Temple and Schur bounds for V₅ as a strip of 3 edge-sharing triangles

Sites 1, 2, 4, 5 are V⁴⁺ (s = 1/2); site 3 is V³⁺ (s = 1). H = Σ J Sᵢ·Sⱼ over 7 bonds (model values, cm⁻¹):
J = 200 on 1–2, 4–5
J = 80 on 3–5
J = 60 on 1–3, 2–4
J = 20 on 2–3, 3–4
Bound E(S), the lowest energy of total spin S, and find the ground state's spin.

Bounds are rounded outwards (lower ones down, upper ones up), and the terms of Schur's sum are rounded up. Errors and differences come from the printed numbers.

With S(…) summing spins, H is H₀ = 200 S₁·S₂ + 200 S₄·S₅ + 20 S(1,2,4,5)·S₃ plus V = 40 S₁·S₃ + 60 S₂·S₄ + 60 S₃·S₅. If S(1,2), S(4,5) and S(1,2,4,5) have spins a, b and c, H₀ has Kambe's levels ε = 100 a(a+1) + 100 b(b+1) − 10 c(c+1) + 10 S(S+1) − 320. Piece by piece,
  40 S₃·S(1,5) ≥ −40×1×(1 + 1) = −80
  60 S₂·S₄ ≥ −60×(1/2)×(1/2 + 1) = −45
  20 S₃·S₅ ≥ −20×(1/2)×(1 + 1) = −20
Pairs in several pieces get their full J: 40 + 20 = 60 on 3–5. So V ≥ −80 − 45 − 20 = −145.

By Weyl, a sector's nth level is at least its nth ε − 145; ρ is this bound for n = 2. Its first Kambe state has ⟨H⟩ = η ≥ E, where each bond of V adds J × projection factors × the dot product of the groups it joins. V's squared elements w to other states follow from 6j symbols, and only nonzero ones are listed. Temple gives E ≥ η − Σw/(ρ − η) if η < ρ. The Schur complement gives E ≥ L if L < ρ and Σ w/(ε − 145 − L) ≤ η − L.

S = 1, 6 multiplets: (a, b, c) = (0, 0, 0) at ε = −300, (0, 1, 1) at −120, (1, 0, 1) at −120, (1, 1, 2) at 40, …
  η = −300 + 0 + 0 + 0 = −300, and ρ = −265.
  To (0, 1, 1) at −120: w = 60²×1/2 = 1800
  To (1, 0, 1) at −120: w = 40²×1/2 = 800
  To (1, 1, 0) at 100: w = 60²×3/16 = 675
  Temple: E ≥ −300 − 3275/35 ≥ −393.6.
  Schur: L = −338 works, as 1800/73 + 800/73 + 675/293 ≤ 24.66 + 10.96 + 2.31 = 37.93 ≤ 38.

S = 0, 3 multiplets: (a, b, c) = (0, 1, 1) at ε = −140, (1, 0, 1) at −140, (1, 1, 1) at 60.
  η = −140 + 0 + 0 + 60×(1/2)×(−2) = −200. The lowest ε is degenerate, so Weyl's E ≥ −285 stands.

S = 2, 4 multiplets: (a, b, c) = (0, 1, 1) at ε = −80, (1, 0, 1) at −80, (1, 1, 2) at 80, (1, 1, 1) at 120.
  η = −80 + 0 + 0 + 60×(1/2) = −50. The lowest ε is degenerate, so Weyl's E ≥ −225 stands.

Diagonalization certifies −315.48 ≤ E(1) ≤ −315.47. Errors from that upper end, relative to η − E ≈ −300 + 315.47 = 15.47, with Schur and Ritz keeping the lowest Kambe states exactly:
  Weyl: ≥ −445 (837%)
  Temple: ≥ −393.6 (505%)
  1 state: ≥ −338 (146%), ≤ −300 (100%)
  3 states: ≥ −315.91 (2.8%), ≤ −314.3 (7.6%)
  5 states: ≥ −315.84 (2.4%), ≤ −314.63 (5.4%)
With the true second level, about −173.8, in place of ρ, Temple's formula would give −300 − 3275/126.2 ≈ −326.0, an error of 68%.

For other spins Weyl gives E(3) ≥ −5 from (1, 1, 2). So S = 1 is lowest, by between −285 + 315.47 = 30.47 and −200 + 315.48 = 115.48 cm⁻¹.